Free energy of a spin-1 Heisenberg cluster of seven sites

Quantum spins a, b, c, d, e, f, g of size 1 have H = ΣJ S·S′ = a·b + a·g + b·c + b·d + b·e + c·d + d·e + e·f + f·g. With ħ and Boltzmann's constant 1, bound F = −T ln Z at T = 1.

Bounds are rounded outwards (lower ones down, upper ones up), and the gaps between them come from the printed numbers.

There are 3⁷ = 2187 states. With X = S(S + 1) = 2, the means mₙ of Hⁿ over them are m₁ = 0, m₂ = ΣJ²XX′/3 = (9×2²)/3 = 12 and, with two triangles, bcd and bde, m₃ = (2/3)ΣΠ(JX) − ΣJ³XX′/6 = (2/3)(2×8) − 36/6 = 14/3. Exact integer traces give the next ones as 3448/9, 10310/27, 479624/27, 2334962/81.

Adding angular momenta, b·(a + e) ≥ −3, g·(a + f) ≥ −3, (b·c + b·d + c·d) ≥ −3 and e·(d + f) ≥ −3, so H ≥ −12. Parallel spins give the ceiling 9.

Z/2187 is the mean over the spectrum of φ(x) = exp(−x), whose derivatives alternate in sign. A Gauss, Radau or Lobatto rule replaces the spectrum by a few weighted nodes with the same first K moments. It fixes none, one or both of those two ends as nodes, and the others are the roots of an orthogonal polynomial. By Hermite's remainder it overestimates Z if it has a node at −12, and otherwise underestimates it.
K = 2: Radau gives (1/13) φ(−12) + (12/13) φ(1) ≈ 12520 + 0.3, so F ≥ −17.126.
   Radau gives (27/31) φ(−4/3) + (4/31) φ(9) ≈ 3.304 + 2×10⁻⁵, so F ≤ −8.885.
K = 3: Lobatto gives 0.033679 φ(−12) + 0.8800 φ(−61/144) + (820/9499) φ(9) ≈ 5481 + 1 + 1×10⁻⁵, so F ≥ −16.300.
   Gauss, from the roots of 18x² − 7x − 216, gives 0.5280 φ((7 − √15601)/36) + 0.4720 φ((7 + √15601)/36) ≈ 13.96 + 0.01, so F ≤ −10.327.
K = 4: Radau, from the roots of 3690x² − 7842x − 37873, gives 0.010904 φ(−12) + 0.6309 φ(−2.313) + 0.3582 φ(4.438) ≈ 1775 + 6 + 0.004, so F ≥ −15.176.
   Radau, from the roots of 3537x² + 8235x − 29630, gives 0.3571 φ(−4.284) + 0.6042 φ(1.956) + 0.03872 φ(9) ≈ 25.90 + 0.09 + 5×10⁻⁶, so F ≤ −10.947.
K = 5: Lobatto, from the roots of 571317x² + 418871x − 5172046, gives 0.0049298 φ(−12) + 0.4585 φ(−3.398) + 0.50692 φ(2.664) + 0.029604 φ(9) ≈ 802.3 + 13.7 + 0.04 + 4×10⁻⁶, so F ≥ −14.395.
   Gauss, from the roots of 19221x³ − 14326x² − 608077x + 82214, gives 0.207480 φ(−5.33494) + 0.6204 φ(0.1349) + 0.1721 φ(5.945) ≈ 43.044 + 0.542 + 0.0005, so F ≤ −11.465.
K = 6: Radau, from the roots of x³ − 2.8798x² − 27.100x + 26.185, gives 0.002069 φ(−12) + 0.2949 φ(−4.478) + 0.5753 φ(0.9064) + 0.1277 φ(6.451) ≈ 336.7 + 26.0 + 0.2 + 0.0002, so F ≥ −13.585.
   Radau, from the roots of x³ + 3.0796x² − 22.731x − 27.765, gives 0.12901 φ(−6.0706) + 0.5524 φ(−1.114) + 0.3000 φ(4.105) + 0.01857 φ(9) ≈ 55.85 + 1.68 + 0.005 + 2×10⁻⁶, so F ≤ −11.742.

Twenty traces took 4 s. Gaps are relative to −T ln 2187 − F, which is 4.40 at the last row's midpoint, and some odd K are skipped.
K | F ≥ | F ≤ | gap
6 | −13.585 | −11.742 | 42%
7 | −12.959 | −11.911 | 24%
8 | −12.535 | −12.009 | 12%
9 | −12.271 | −12.053 | 5.0%
10 | −12.164 | −12.076 | 2.0%
12 | −12.0990 | −12.0891 | 0.23%
14 | −12.09160 | −12.09075 | 0.019%
16 | −12.090961 | −12.090902 | 0.0013%
18 | −12.0909163 | −12.0909131 | 7.3×10⁻⁵%
For the lower bound at K = 6, the bond-by-bond floor −18 gives −16.981, and the floor −9.44 from a certified diagonalization gives −12.630.

The susceptibility has χT = tr M²e^(−H/T)/Z, with M = ΣSᶻ. The same rules bound that trace, on the spectrum weighted by M², and it is divided by the opposite bound on Z. The mean of M² over all states is ΣX/3 = 14/3, that of M²H is (2/9)ΣJXX′ = 8, and higher powers of H give 1916/27, 8476/27, 75476/27, 4153804/243. With K = 12:
T | F ≥ | F ≤ | χT ≥ | χT ≤
4 | −32.187 | −32.186 | 3.098 | 3.099
2 | −18.022 | −18.021 | 2.174 | 2.175
1 | −12.099 | −12.089 | 1.24 | 1.28
1/2 | −10.69 | −10.01 | 0.15 | 4.36
1/4 | −11.30 | −9.21 | 3×10⁻⁵ | no useful bound